The vertical singlet–triplet gap of isoxazole, by partitioning

Isoxazole, C₃H₃NO, is the planar ring O–N–CH–CH–CH, numbered 1 to 5 in that order. The ring atoms lie on a circle in the yz plane, with z pointing from its centre to O1 and numbers increasing from +z towards +y, and outside bonds are radial. It has O1–N2 = 1.38, N2–C3 = 1.31, C3–C4 = 1.43, C4–C5 = 1.37, C5–O1 = 1.33 and C–H = 1.09 Å. Ĥ is the Coulomb Hamiltonian of 6 π electrons (30 more are frozen) in 5 orbitals: π₁² π₂² π₃² of Hartree–Fock (RHF) in cc-pVDZ, and the 2 virtual π combinations closest to the STO-3G space. Its rounded integrals define a finite-basis problem, not the continuum one. Energies are in mEh, with totals counted from E(RHF) = −244.600 Eh. The Fock levels are π₁ −661 (57% on O1), π₂ −429 (40% on C3), π₃ −363 (37% on C4), π₄ 211 (32% on C5) and π₅ 331 (38% on C4). Percentages are uncertified weights of orbitals on atoms and, below, of vectors in excitations i → a of the RHF determinant (only the largest are listed). The active orbitals are then relaxed to minimize the mean energy of the two states below (CASSCF), and keep their names.

Bound G = E(triplet) − E(singlet) between the lowest states of each spin in these orbitals (labels in Cs), from growing sets of perturbatively selected configurations. Bounds are rounded outwards. Widths are taken from the printed bounds; other table entries, intermediate steps and diagnostics use unrounded values.

As an exception, the bounds on G come from the printed bounds on the two energies. The Ritz bound U is rounded up.

Each set starts from the heaviest configuration in its spin's lowest state, as found by an untimed diagonalization. The kept configurations give a Ritz bound U, with residual r. Replacing Ĥ's block among the others by anything smaller gives a lower bound, as a small Schur complement. Two choices are a flat floor q, and a scaled diagonal U + κ(D − U), with D each configuration's mean energy. The best q and κ are found from that whole block, and proved by Cholesky factorizations. For small r, the scaled bound is usually about U − e₂/κ, where e₂ = Σr²/(D − U) is the second-order correction.

The singlet (50 ¹A′ states) starts from RHF's occupations. Its largest second-order terms are 11.3 (π₃² → π₄²), 10.1 (π₂ π₃ → π₄ π₅) and 9.54 (π₂² → π₄²). With a residual norm of 204.26 and q = 207, the flat bound is 104.87 − √(102.13² + 204.26²) > −123.6.
kept | ms | U | ‖r‖ | q | flat bound | e₂ | κ | scaled bound | state that limits κ
1 | 2 | 2.8 | 204 | 207 | −123.6 | 54.2 | 0.37 | −103.0 | 22% π₂ → π₄
2 | 1 | −8.3 | 189 | 223 | −114.9 | 43.0 | 0.42 | −91.1 | 26% π₂ → π₄
5 | 1 | −26.4 | 147 | 258 | −89.8 | 23.1 | 0.53 | −67.0 | 23% π₂ → π₄
9 | 1 | −38.5 | 113 | 264 | −79.5 | 13.0 | 0.58 | −61.2 | 24% π₂ → π₄
15 | 1 | −49.0 | 77.2 | 288 | −69.2 | 4.93 | 0.63 | −57.5 | 28% π₂ → π₄
23 | 1 | −53.2 | 43.8 | 336 | −59.2 | 1.32 | 0.68 | −55.4 | 34% π₂ → π₄
With 15 kept, the scaled bound is 2.8 under the uncertified −54.727, and the flat one 14. Plain U − e₂ is no bound: with 1 kept it gives −51.4, above that −54.727.

The triplet (45 ³A′ states) starts from π₃ → π₄. Left outside is a state that is 65% π₂ → π₄, too low for a useful κ. With a residual norm of 162.18 and q = 153, the flat bound is 161.79 − √(8.79² + 162.18²) ≈ −0.7.
kept | ms | U | ‖r‖ | q | flat bound | e₂ | κ | scaled bound | state that limits κ
1 | 0.6 | 170.6 | 162 | 153 | −0.7 | – | – | – | 65% π₂ → π₄
2 | 1 | 162.4 | 166 | 229 | 25.4 | 60.8 | 0.27 | 51.6 | 31% π₂ → π₅
4 | 1 | 145.2 | 166 | 367 | 54.4 | 43.3 | 0.46 | 70.4 | 21% π₂ π₃ → π₄²
8 | 1 | 130.8 | 145 | 391 | 64.2 | 27.0 | 0.54 | 85.2 | 24% π₂ π₃ → π₄²
13 | 1 | 112.1 | 102 | 403 | 76.6 | 11.4 | 0.63 | 93.0 | 34% π₁ → π₄
21 | 1 | 104.7 | 67.1 | 414 | 86.2 | 4.81 | 0.69 | 96.8 | 49% π₁ → π₄
With 13 kept, the scaled bound is 6.2 under the uncertified 99.194, and the flat one 23. Plain U − e₂ is no bound: with 2 kept it gives 101.6, above that 99.194. Ignoring the signs outside the kept 13, as Gershgorin's discs do, would cut κ from 0.63 to 0.15.

Row by row, with the better lower bound, G lies in [−3.5, 273.6], [59.9, 253.5], [96.8, 212.2], [123.7, 192.0], [142.0, 169.6] and [150.0, 160.1]. The last is [4.08, 4.36] eV, with a width of 6.6% of the uncertified |G| = 153.9 mEh. In this space the singlet is lower, as row 2 is the first to show.